Casimir inequalities for a spin-(1, 2, ½) Heisenberg strip with three sites, one triangle and one square per cell

Each cell n ∈ ℤ has spins aₙ, bₙ and cₙ of lengths 1, 2 and ½ (ħ = 1), and

H = Σₙ [aₙ·bₙ + aₙ·cₙ + aₙ·aₙ₊₁ + bₙ·aₙ₊₁ + cₙ·bₙ₊₁].

Bound the ground-state energy per cell, e, in exact rationals by adding angular momenta.

Bounds and percentage ranges are rounded outwards (lower ends down, upper ends up), but a fraction's decimal after ≈ is rounded to the nearest. The gap and percentages come from the printed bounds.

Averaged over n, let x = ⟨aₙ·bₙ⟩, y = ⟨aₙ·cₙ⟩, z = ⟨aₙ·aₙ₊₁⟩, u = ⟨bₙ·aₙ₊₁⟩ and v = ⟨cₙ·bₙ₊₁⟩, so that e = x + y + z + u + v. A block here is two groups of spins, with one coupling inside each and one between them. The pairs in a group of total length A add up to [A(A + 1) − Σs(s + 1)]/2, and groups of lengths A ≥ B have a scalar product in [−B(A + 1), AB]. A block's lowest level is a linear inequality on the means, and a linear program combines these.

Single bonds give x ≥ −3, y ≥ −1, z ≥ −2, u ≥ −3 and v ≥ −3/2, so e ≥ −3 − 1 − 2 − 3 − 3/2 = −21/2 = −10.5.

Blocks of three spins:
- With a₁ + a₂ of length 0, 1 or 2, 2 b₁·(a₁ + a₂) + 3 a₁·a₂ is at least 0 − 6 = −6, −6 − 3 = −9 or −12 + 3 = −9, so 2x + 3z + 2u ≥ −9 (the last optimum had −18).
- a₂·(b₁ + b₂) ≥ −1×(4 + 1), so x + u ≥ −5 (was −6).
- c₁·(a₁ + b₂) ≥ −½×(3 + 1), so y + v ≥ −2 (was −5/2).
Then e = (1/3)(2x + 3z + 2u) + (1/3)(x + u) + (y + v) ≥ −3 − 5/3 − 2 = −20/3 ≈ −6.6667. An optimal point is x = −7/3, y = −1/2, z = 1/3, u = −8/3, v = −3/2. Such blocks of four, five or six gain nothing in x, y, z, u and v alone.

Bring in the uncoupled p = ⟨aₙ·bₙ₊₁⟩, which must cancel in the end:
- With a₁ + b₁ of length 1, 2 or 3, 2 a₂·(a₁ + b₁) + a₁·b₁ is at least −4 − 3 = −7, −6 − 1 = −7 or −8 + 2 = −6, so x + 2z + 2u ≥ −7.
- With a₂ + b₂ of length 1, 2 or 3, −2 a₁·(a₂ + b₂) + a₂·b₂ is at least −2 − 3 = −5, −4 − 1 = −5 or −6 + 2 = −4, so x − 2z − 2p ≥ −5.
- With a₁ + b₂ of length 1, 2 or 3, 6 c₁·(a₁ + b₂) + a₁·b₂ is at least −6 − 3 = −9, −9 − 1 = −10 or −12 + 2 = −10, so 6y + 6v + p ≥ −10.
Then e = (1/3)(2x + 3z + 2u) + (1/12)(x + 2z + 2u) + (1/12)(x − 2z − 2p) + (1/6)(x + u) + (1/6)(6y + 6v + p) ≥ −3 − 7/12 − 5/12 − 5/6 − 5/3 = −13/2 = −6.5. An optimal point is x = −7/3, y = −1/2, z = 1/3, u = −8/3, v = −4/3, p = 1.

Bring in the uncoupled q = ⟨bₙ·bₙ₊₁⟩, r = ⟨bₙ·aₙ₊₂⟩ and t = ⟨aₙ·aₙ₊₂⟩, which must cancel in the end:
- With a₁ + b₁ + b₂ + a₃ of length 0, 1, 2, 3, 4, 5 or 6, 3 a₂·(a₁ + b₁ + b₂ + a₃) + a₁·b₁ + a₁·b₂ + a₁·a₃ + b₁·b₂ + b₁·a₃ + b₂·a₃ is at least −8, −13, −14, −14, −13, −11 or −8, so 4x + 6z + 4u + p + q + r + t ≥ −14.
- With b₁ + b₂ + a₃ of length 0, 1, 2, 3, 4 or 5, 4 a₂·(b₁ + b₂ + a₃) + b₁·b₂ + b₁·a₃ + b₂·a₃ is at least −7, −14, −16, −17, −17 or −16, so 4x + 4z + 5u + q + r ≥ −17.
- With a₁ + b₁ and b₂ + a₃ of lengths (1, 1), (1, 2), (1, 3), (2, 1), (2, 2), (2, 3), (3, 1), (3, 2) or (3, 3), −5 (a₁ + b₁)·(b₂ + a₃) + 3 a₁·b₁ + 5 b₂·a₃ is at least −29, −24, −14, −28, −28, −23, −24, −29 or −29, so 3x + 5u − 5p − 5q − 5r − 5t ≥ −29.
- With b₁ + b₂ of length 0, 1, 2, 3 or 4, 4 a₂·(b₁ + b₂) + b₁·b₂ is at least −6, −13, −15, −16 or −16, so 4x + 4u + q ≥ −16.
- With a₁ + b₁ of length 1, 2 or 3, −b₂·(a₁ + b₁) + a₁·b₁ is at least −2 − 3 = −5, −4 − 1 = −5 or −6 + 2 = −4, so x − p − q ≥ −5.
- With a₁ + b₂ of length 1, 2 or 3, 3 a₃·(a₁ + b₂) + a₁·b₂ is at least −6 − 3 = −9, −9 − 1 = −10 or −12 + 2 = −10, so 3u + p + 3t ≥ −10.
Then e = (54/283)(4x + 6z + 4u + p + q + r + t) + (1/283)(4x + 4z + 5u + q + r) + (45/566)(x − 2z − 2p) + (11/283)(3x + 5u − 5p − 5q − 5r − 5t) + (3/566)(4x + 4u + q) + (3/566)(x − p − q) + (1/6)(6y + 6v + p) + (1/849)(3u + p + 3t) ≥ −756/283 − 17/283 − 225/566 − 319/283 − 24/283 − 15/566 − 5/3 − 10/849 = −1711/283 ≈ −6.0459. An optimal point is x = −1672/849, y = −1, z = 467/1698, u = −2104/849, v = −1483/1698, p = 351/283, q = 1520/849, r = 107/283, t = −359/283.

All two-group blocks of up to six among seven consecutive spins (ordered a₁, b₁, c₁, a₂, …), with 18 unknowns, give e ≥ −5.9825 from 15 inequalities, a separate certificate that is not printed. The uncoupled p, q, r and t were picked with hindsight, by trying subsets of the means in this program's certificate.

From above, take products of blocks in which two groups at full length are coupled to their least total spin. The projection theorem gives the moments, and a bond between blocks has their product. Periods of 1, 2 and 3 cells were searched.
- Single spins, repeated every cell: point a₁, c₁ up and b₁ down. Then x = −2, y = 1/2, z = 1, u = −2 and v = −1, so e ≤ −7/2 = −3.5.
- Pairs, repeated every cell: couple b₁ with a₁ to total spin 1, pointing up, so that ⟨a₁·b₁⟩ = −3, ⟨bᶻ₁⟩ = 3/2 and ⟨aᶻ₁⟩ = −1/2; point c₁ down. Then x = −3, y = 1/4, z = 1/4, u = −3/4 and v = −3/4, so e ≤ −4.
- Up to five spins, repeated every cell: couple b₂ with c₁ + a₂ (spin 3/2) to total spin ½, pointing up, so that ⟨c₁·b₂⟩ = −3/2, ⟨a₂·b₂⟩ = −3, ⟨bᶻ₂⟩ = 1, ⟨cᶻ₁⟩ = −1/6 and ⟨aᶻ₂⟩ = −1/3. Then x = −3, y = 1/18, z = 1/9, u = −1/3 and v = −3/2, so e ≤ −14/3 ≈ −4.6667.

Numerically, locally translation-invariant density matrices on 8 spins certify e ≥ −5.640 (2 s for the best cluster tried), and a matrix-product state of bond dimension 32 certifies e ≤ −5.497 (5 s). The gap between the rational bounds −5.9825 (from all two-group blocks) and −14/3 is 1.316, about 24% of |e| ≈ 5.497. By the numerical bounds, the rational lower bound's own error is 26 to 37% of that gap.

The matrix-product state has x = −1.9088, y = −0.2974, z = 0.1895, u = −2.0871, v = −1.3936, p = 0.5927, q = 1.0339, r = 0.2877 and t = −0.3582 (uncertified). Its excess over −1711/283, which includes its own error, is the sum of each inequality's slack times its multiplier:

inequality | slack | multiplier | product
4x + 6z + 4u + p + q + r + t ≥ −14 | 0.7095 | 54/283 | 0.1354
4x + 4z + 5u + q + r ≥ −17 | 1.0089 | 1/283 | 0.0036
x − 2z − 2p ≥ −5 | 1.5268 | 45/566 | 0.1214
3x + 5u − 5p − 5q − 5r − 5t ≥ −29 | 5.0576 | 11/283 | 0.1966
4x + 4u + q ≥ −16 | 1.0503 | 3/566 | 0.0056
x − p − q ≥ −5 | 1.4646 | 3/566 | 0.0078
6y + 6v + p ≥ −10 | 0.4467 | 1/6 | 0.0745
3u + p + 3t ≥ −10 | 3.2568 | 1/849 | 0.0038

These products, from the rounded means, add up to 0.5487.

With coupling J on the v bonds, e = x + y + z + u + Jv. Keep to coupled pairs. Other blocks then matter too:
- a₂·(b₁ + b₂ + c₂) ≥ −1×(9/2 + 1), so x + y + u ≥ −11/2.

J | optimal x, y, z, u, v | e ≥
0 to 2/3 | −2, −1, 0, −5/2, −1 | −11/2 − J
2/3 to 4 | −7/3, −1/2, 1/3, −8/3, −3/2 | −31/6 − (3/2)J